Exactly solvable pieces for the SU(3) Heisenberg model on the square-hexagon-dodecagon lattice with centred dodecagons, J = (1/3, 2/3, 1, 1)

SU(3) spins, each with three colours, sit on the infinite square-hexagon-dodecagon lattice with centred dodecagons. Its 2D cell has 13 sites (A, B1 to B12), and B9(1,−1) is B9 shifted by (1,−1) cells. Each cell's 30 bonds form four symmetry classes:
class 1, J₁ = 1/3: B1–B3, B2–B9(1,−1), B4–B5, B6–B8(1,−1), B7–B12(0,−1), B10–B11(0,−1) (making dimers)
class 2, J₂ = 2/3: B1–B5, B2–B6, B3–B4, B7–B10, B8–B9, B11–B12 (making dimers)
class 3, J₃ = 1: B1–B2, B3–B7(1,0), B4–B8(1,0), B5–B11, B6–B10, B9–B12 (making dimers)
class 4, J₄ = 1: A–B1, A–B2, A–B3(−1,0), A–B4(−1,0), A–B5, A–B6, A–B7, A–B8, A–B9, A–B10, A–B11, A–B12 (spokes, making twelve-arm stars)
H = Σ J Pᵢⱼ counts each bond once, and Pᵢⱼ swaps two sites' colours. Bound the ground-state energy per site, e.

Decimal bounds are rounded outwards (lower ones down, upper ones up). Gaps and percentages come from the printed numbers.

Let pₖ be the mean of ⟨P⟩ over class k. The classes have 6/13, 6/13, 6/13 and 12/13 bonds per site, so e = (2/13)p₁ + (4/13)p₂ + (6/13)p₃ + (12/13)p₄. An operator inequality on a small piece, averaged over its symmetry copies, constrains p₁, p₂, p₃ and p₄ in any state. Minimizing e under such constraints gives a lower bound. A piece's sites are numbered as listed. The sum C of all swaps within a set equals Σ (column − row) over the boxes of its Young diagram, which has at most three rows, and subsets' diagrams combine by the Littlewood–Richardson rule. Diagrams are given by row lengths, in the order of the C terms.

Single bonds allow −1 ≤ p₁, p₂, p₃, p₄ ≤ 1, so e ≥ −24/13, with the optimum p = (−1, −1, −1, −1).

Stars.
(a) On the three-arm star {B1, A, B2, B5}, P₁₂+P₁₃+P₁₄ = C(1…4) − C(2…4) has minimum −2, at [2,1,1] [2,1] (C = −2, 0), and next −1, at [3,1] [3] (C = 2, 3). Its bonds 1–4 (class 2), 1–3 (class 3) and 1–2 (class 4) give p₂ + p₃ + p₄ ≥ −2, which the last optimum's −3 violates.
(b) On the four-arm star {B1, A, B2, B3, B5}, P₁₂+P₁₃+P₁₄+P₁₅ = C(1…5) − C(2…5) has minimum −2, at [2,2,1] [2,2] (C = −2, 0) and [3,1,1] [3,1] (C = 0, 2), and next −1, at [4,1] [4] (C = 5, 6). Its bonds 1–4 (class 1), 1–5 (class 2), 1–3 (class 3) and 1–2 (class 4) give p₁ + p₂ + p₃ + p₄ ≥ −2, which the last optimum's −4 violates.
(c) On the twelve-arm star {A, B1, B2, B5, B6, B7, B8, B9, B10, B11, B12, B3(−1,0), B4(−1,0)}, P₁₂+P₁₃+P₁₄+P₁₅+P₁₆+P₁₇+P₁₈+P₁₉+P₁,₁₀+P₁,₁₁+P₁,₁₂+P₁,₁₃ = C(1…13) − C(2…13) has minimum −2, at [6,6,1] [6,6] (C = 22, 24), [7,5,1] [7,5] (C = 24, 26), [8,4,1] [8,4] (C = 28, 30) and others, and next −1. Its twelve bonds of class 4 give 12p₄ ≥ −2, which the last optimum's −12 violates.
By p₃ ≥ −1, (a), (b) and (c), e = (2/13)p₃ + (2/13)(p₂ + p₃ + p₄) + (2/13)(p₁ + p₂ + p₃ + p₄) + (2/39)(12p₄) ≥ −2/13 − 4/13 − 4/13 − 4/39 = −34/39, now at p = (0, −5/6, −1, −1/6).

Simplices gain nothing, as p = (0, −5/6, −1, −1/6) still satisfies both inequalities kept for these pieces: p₂ + 2p₄ ≥ −3, from equal weights on the triangle {A, B1, B5}; and p₃ + 2p₄ ≥ −3, from equal weights on the triangle {A, B1, B2}.

Complete multipartite pieces.
(d) On the square {A, B1, B2, B5} (opposite corners first), P₁₃+P₁₄+P₂₃+P₂₄ = C(1…4) − C(3,4) − C(1,2) has minimum −2, at [2,1,1] [2] [1,1] (C = −2, 1, −1) and [2,2] [2] [2] (C = 0, 1, 1), up to swapping like groups of sites, and next 0, for example at [2,1,1] [1,1] [1,1] (C = −2, −1, −1). Its bonds 2–4 (class 2), 2–3 (class 3) and 1–3, 1–4 (class 4) give p₂ + p₃ + 2p₄ ≥ −2, which the last optimum's −13/6 violates.
By p₃ ≥ −1, (b), (c) and (d), e = (2/13)p₃ + (2/13)(p₁ + p₂ + p₃ + p₄) + (1/26)(12p₄) + (2/13)(p₂ + p₃ + 2p₄) ≥ −2/13 − 4/13 − 1/13 − 4/13 = −11/13, now at p = (−1/6, −2/3, −1, −1/6).

Pieces with weighted inner bonds.
(e) On the braced square {A, B1, B2, B5}, 3(P₂₃+P₂₄) + P₁₂+P₁₃+P₁₄ = C(1…4) + 2C(2…4) − 3C(3,4) has minimum −5, at [2,1,1] [1³] [1,1] (C = −2, −3, −1) and [2,1,1] [2,1] [2] (C = −2, 0, 1), and next −3, at [2,2] [2,1] [2] (C = 0, 0, 1). Its bonds 2–4 (class 2), 2–3 (class 3) and 1–2, 1–3, 1–4 (class 4), counted with their weights, give 3p₂ + 3p₃ + 3p₄ ≥ −5, which the last optimum's −11/2 violates.
By p₃ ≥ −1, (b), (c) and (e), e = (2/13)p₃ + (2/13)(p₁ + p₂ + p₃ + p₄) + (2/39)(12p₄) + (2/39)(3p₂ + 3p₃ + 3p₄) ≥ −2/13 − 4/13 − 4/39 − 10/39 = −32/39, now at p = (−1/3, −1/2, −1, −1/6).

Trial states give upper bounds.
A group of n sites, antisymmetrized in n colours, has P = −1 inside. Between groups of n and m sites with s colours in common, ⟨P⟩ = s/(nm).
Colour {A, B6, B10} with 1,2,3, {B1, B2} with 2,3, {B3, B7(1,0)} with 1,2, {B4, B8(1,0)} with 2,3, {B5, B11} with 1,2 and {B9, B12} with 1,3, and repeat in every cell. Then p₁ = (4 × 1/4 + 2 × 1/3)/6 = 5/18, p₂ = (4 × 1/4 + 2 × 1/3)/6 = 5/18, p₃ = −1 and p₄ = (2 × (−1) + 10 × 1/3)/12 = 1/9, so e ≤ −3/13 < −0.2307.
Random colours have e = 8/13, and the trial state gains 11/13 on that.

Each row keeps the pieces above it, except in the last column. Gaps run from the exact fractions above to the −3/13 of the trial state, relative to that gain.
pieces added | inequalities kept for these pieces (the strongest for each left side) | e ≥ | gap | e ≥ from these and single bonds
single bonds | 8 | −1.8462 | 191% | −1.8462
stars | 12 | −0.8718 | 76% | −0.8718
simplices | 2 | −0.8718 | 76% | −1.8462
complete multipartite pieces | 2 | −0.8462 | 73% | −1.2308
pieces with weighted inner bonds | 31 | −0.8206 | 70% | −1.0257
The last column also rests on:
  p₁ + p₂ + p₃ + 5p₄ ≥ −4, from weights 2 (3–4, 3–5) and 1 (1–2, 1–3, 1–4, 1–5) on the 5-site piece {B1, B3, A, B2, B5}
  for complete multipartite pieces, e = (2/13)p₁ + (2/13)p₃ + (4/13)p₄ + (4/13)(p₂ + p₃ + 2p₄) ≥ −2/13 − 2/13 − 4/13 − 8/13 = −16/13
  for pieces with weighted inner bonds, e = (2/13)p₃ + (2/39)(3p₂ + 3p₃ + 3p₄) + (2/13)(p₁ + p₂ + p₃ + 5p₄) ≥ −2/13 − 10/39 − 8/13 = −40/39
Of the inequalities kept in all rows together, 39 aren't printed above, as no bound in the table needs them.

So −0.8206 ≤ e ≤ −0.2307. The trial state leaves slack 0 in p₃ ≥ −1, 5/3 in (b), 10/3 in (c) and 19/6 in (e). Multiplied by 2/13, 2/13, 2/39 and 2/39, that is 0%, 43%, 29% and 28% of the gap of 23/39. With e ≤ −3/13, single bonds and the lettered inequalities force p₃ ≤ 0.834; −0.167 ≤ p₄ ≤ 0.700.

Varying J₄ alone also uses:
  p₁ + p₂ + p₃ ≥ −2, from equal weights on the three-arm star {B1, B2, B3, B5}
The bound is then a broken line:
J₄ | optimal p | e ≥
0 to 1/6 | (0, −1, −1, 1/3) | −10/13 + (4/13)J₄
1/6 to 1/3 | (−1/3, −2/3, −1, 0) | −28/39
1/3 to 2 | (−1/3, −1/2, −1, −1/6) | −2/3 − (2/13)J₄